Glauber dynamics of the Ising antiferromagnet on the Lieb lattice

Every site of the Lieb lattice (each corner site has 4 neighbours; each edge site has 2 neighbours) has a spin + or −. A configuration's weight has a factor 3/5 per bond with equal spins. At rate 1 each site is redrawn given the rest. Bound the generator's least nonzero decay rate Δ, for all large periodic systems whose sides are multiples of 6 cells.

All bounds and ranges are rounded outwards (lower limits down, upper ones up). The percentage width comes from the printed bounds.

Dobrushin's bound. A one-site difference between two coupled copies heals at rate 1. It spreads to a neighbour no faster than its influence, the total variation by which it changes that neighbour's law. So Δ ≥ 1 − Σ influence. Throughout, outside neighbours are treated as independent, even if shared or adjacent, which only adds cases. A site's law, as one neighbour (the partner) changes, with one row for each value of its odds:
other neighbours | odds +:− without the partner | P(+) if the partner is +, − | influence
corner site:
+++ | 27:125 | 81/706, 9/34 | 900/6001
++− | 3:5 | 9/34, 1/2 | 4/17
+−− | 5:3 | 1/2, 25/34 | 4/17
−−− | 125:27 | 25/34, 625/706 | 900/6001
edge site:
+ | 3:5 | 9/34, 1/2 | 4/17
− | 5:3 | 1/2, 25/34 | 4/17
Here weighting corner and edge sites 7:5 multiplies each term by the neighbour's weight over the site's, and 1 − max((20/7)·4/17, (14/5)·4/17) gives Δ ≥ 39/119.

Pairs. Minus the generator is a sum H of projectors hₓ = 1 − (conditional average over site x), which commute unless adjacent, so H² ≥ H + Σ{h,h′} over bonds. Also {h,h′} ≥ −c(th + h′/t) for any t > 0, with c the two sites' maximal correlation given the rest. The largest distinct values:
their odds without each other | joint weights | c²
3:5, 3:5 | [[9,25], [25,25]] | 400²/(34·50·34·50) = 16/289
So the largest c equals the largest influence, and this gains nothing on Dobrushin.

Clusters. A semidefinite program shares the products in H² among the bonds and the connected sets of k sites, so that each set's Σb{h,h′} + Σah is ≥ 0 for every boundary. Then Δ ≥ 1 − Σa, summed over the sets that contain a site.
k | shapes | boundary cases | Δ ≥ (each a constant) | Δ ≥ (each a depends on the neighbours) | unknowns in the latter | seconds
2 | 1 | 8 | 0.334 | 0.351 | 12 | 0.02
3 | 2 | 27 | 0.334 | 0.362 | 40 | 0.06
4 | 2 | 40 | 0.355 | 0.3666 | 60 | 0.2
5 | 4 | 88 | 0.3675 | 0.3675 | 110 | 3
Without the positive products of non-neighbours, k = 5 gives 0.360.

Upper bound. Δ ≤ ⟨H²⟩/⟨H⟩ for any test function. Take Σεₓuₓ, with u = 1, −1 on +, − and ε alternating in sign, of size 3:2 on corner and edge sites. With dₓ = hₓuₓ, the ratio is 1 + 2Σ_bonds Re(ε*ε′)⟨dd′⟩/Σ_sites |ε|²⟨d²⟩. Each average lies between its extremes over all boundary conditions of a surrounding patch:
patch | ⟨d²⟩ corner | ⟨d²⟩ edge | ⟨dd′⟩ | Δ ≤
6 sites (0.01 s) | 0.76 to 0.797 | 0.869 to 0.896 | 0.178 to 0.188 | 0.405
10 sites (0.02 s) | 0.774 to 0.792 | 0.879 to 0.886 | 0.181 to 0.187 | 0.389
14 sites (0.03 s) | 0.78 to 0.791 | 0.88 to 0.885 | 0.183 to 0.186 | 0.382
20 sites (0.5 s) | 0.785 to 0.788 | 0.881 to 0.884 | 0.184 to 0.186 | 0.3765
Per cell, the last is 1 + (−48·0.184)/(9·0.788 + 8·0.884). So 0.3675 ≤ Δ ≤ 0.3765, a width of 2.4% of the upper bound.